Bound states of a waveguide link with two leads

· · · A · B · ↑
· · C D E F G H
· I J · K L M ·
← N · · · · O ·

A to O are unit squares. Each arrow continues its row or column to infinity. With hard walls, bound the eigenvalues λₙ of −∇² below the continuum.

Bounds are rounded outwards (lower ones down, upper ones up). Gaps and binding energies come from the printed numbers.

The leads are 1 wide, so the continuum's edge is π² = 9.869604. Hersch's method gives each shared border its own number p, and adds p∫ψ² over that border to the energy on one side and −p∫ψ² on the other, which changes nothing in total. Each piece then separates into intervals with these Robin coefficients at their ends (∞ at walls), and λ₁ is at least the lowest piece's level. The table gives each interval's two coefficients and its ground state, with rounded constants and coordinates measured within the piece, and adds up the exact levels, each rounded down.

piece | x ends: ground state | y ends: ground state | level ≥
A | (∞, ∞): sin(πx) | (−2.67, ∞): sinh(2.64(1−y)) | 9.86 − 6.99 = 2.87
B | (∞, ∞): sin(πx) | (−2.67, ∞): sinh(2.64(1−y)) | 9.86 − 6.99 = 2.87
C | (∞, −1.57): sinh(1.38x) | (1.59, ∞): sin(2.20(1−y)) | −1.92 + 4.82 = 2.90
D | (1.57, −1.7): cosh(1.70x + 1.6) | (∞, 2.67): sin(2.41y) | −2.91 + 5.79 = 2.88
E | (1.7, −0.84): sinh(0.667x + 0.41) | (0.47, ∞): sin(1.82(1−y)) | −0.45 + 3.32 = 2.87
F | (0.84, 0.77): cos(1.19x − 0.61) | (0.08, 2.67): sin(1.21(1−y) + 0.43) | 1.41 + 1.46 = 2.87
G | (−0.77, 1.82): sinh(0.511(1−x) + 0.29) | (0.36, ∞): sin(1.77(1−y)) | −0.27 + 3.13 = 2.86
H | (−1.82, ∞): sinh(1.70(1−x)) | (∞, 2.64): sin(2.40y) | −2.91 + 5.77 = 2.86
I | (∞, −1.64): sinh(1.48x) | (1.82, ∞): sin(2.25(1−y)) | −2.19 + 5.06 = 2.87
J | (1.64, ∞): sin(2.21(1−x)) | (∞, −1.59): sinh(1.41y) | 4.88 − 2.00 = 2.88
K | (∞, −0.46): sin(1.21x) | (∞, −0.47): sin(1.20y) | 1.45 + 1.43 = 2.88
L | (0.46, 0.16): cos(0.756x − 0.55) | (∞, −0.08): sin(1.52y) | 0.57 + 2.30 = 2.87
M | (−0.16, ∞): sin(1.46(1−x)) | (2.67, −0.36): sin(0.863y + 0.31) | 2.13 + 0.74 = 2.87
N | (2.64, ∞): sin(2.40(1−x)) | (∞, −1.82): sinh(1.70y) | 5.77 − 2.91 = 2.86
O | (∞, ∞): sin(πx) | (∞, −2.67): sinh(2.64y) | 9.86 − 6.99 = 2.87

The leads at H and N, with p = −2.64, have π² − 2.64² ≥ 2.90. So λ₁ ≥ 2.86.

Cutting off a lead 1.5 widths down with a Robin wall of coefficient κ leaves a tail that costs at least its threshold minus κ². So λₙ is at least the smaller of that and the cut region's n-th level, which finite elements bound by Lehmann–Goerisch. The same functions, with tails that decay at the rate κ, give upper bounds. Binding is the edge minus the upper bound.

n | κ | lower | upper | binding/edge | gap/binding
1 | 2.602 | 3.09486 | 3.09488 | 68.6% | 0.00030%
2 | 1.981 | 5.94156 | 5.94165 | 39.8% | 0.0023%
3 | 1.527 | 7.53602 | 7.53659 | 23.6% | 0.024%
4 | 1.237 | 8.33724 | 8.33740 | 15.5% | 0.010%
5 | 1.072 | 8.71943 | 8.71957 | 11.7% | 0.012%
6 | 0.8109 | 9.21156 | 9.21176 | 6.67% | 0.030%
7 | 0.1863 | 9.83443 | 9.83481 | 0.35% | 1.1%

Neumann cuts at the arrows' tails leave level 8 at or above 11.22, so exactly seven levels lie below the edge. The maps give the trial probabilities in percent (uncertified), with the sign of ψ, or ± where both signs matter.

n = 1, with under 1% in the leads:
 ·  · <1  ·  1  ·  ·
 · <1 <1 11 33 11 <1
<1 <1  ·  8 25 11  ·
<1  ·  ·  ·  · <1  ·

n = 2, with under 1% in the leads:
  ·   ·  +1   ·  <1   ·   ·
  ·  +1  +5 +24  ±7 −19  −2
 <1  <1   · +14  ±7 −19   ·
 <1   ·   ·   ·   ·  −1   ·

n = 3, with 1% in the leads:
  ·   ·  +6   ·  <1   ·   ·
  · +22 +33  ±3  −1  +2  +1
 +9 +15   ·  −1  −1  +2   ·
 +3   ·   ·   ·   ·  <1   ·

n = 4, with 7% in the leads:
  ·   ·  −4   ·  <1   ·   ·
  ·  ±1 −16  −4  +1  −2  −2
+27 +12   ·  <1  +1  −1   ·
+22   ·   ·   ·   ·  <1   ·

n = 5, with 3% in the leads:
  ·   ·  <1   ·  +8   ·   ·
  ·  <1  <1  ±2 +27  +9  +6
 <1  <1   ·  −5 −17 −19   ·
 <1   ·   ·   ·   ·  −4   ·

n = 6, with 21% in the leads:
  ·   ·  <1   ·  −3   ·   ·
  ·  −3  −2  +5 −11 +10 +30
 +1  −1   ·  +7  ±2  ±1   ·
 +3   ·   ·   ·   ·  <1   ·

n = 7, with 53% in the leads:
  ·   ·  −2   ·  <1   ·   ·
  ·  +7  −5  −2  <1  <1  +2
 ±2 +12   ·  +1  +2  −1   ·
−11   ·   ·   ·   ·  <1   ·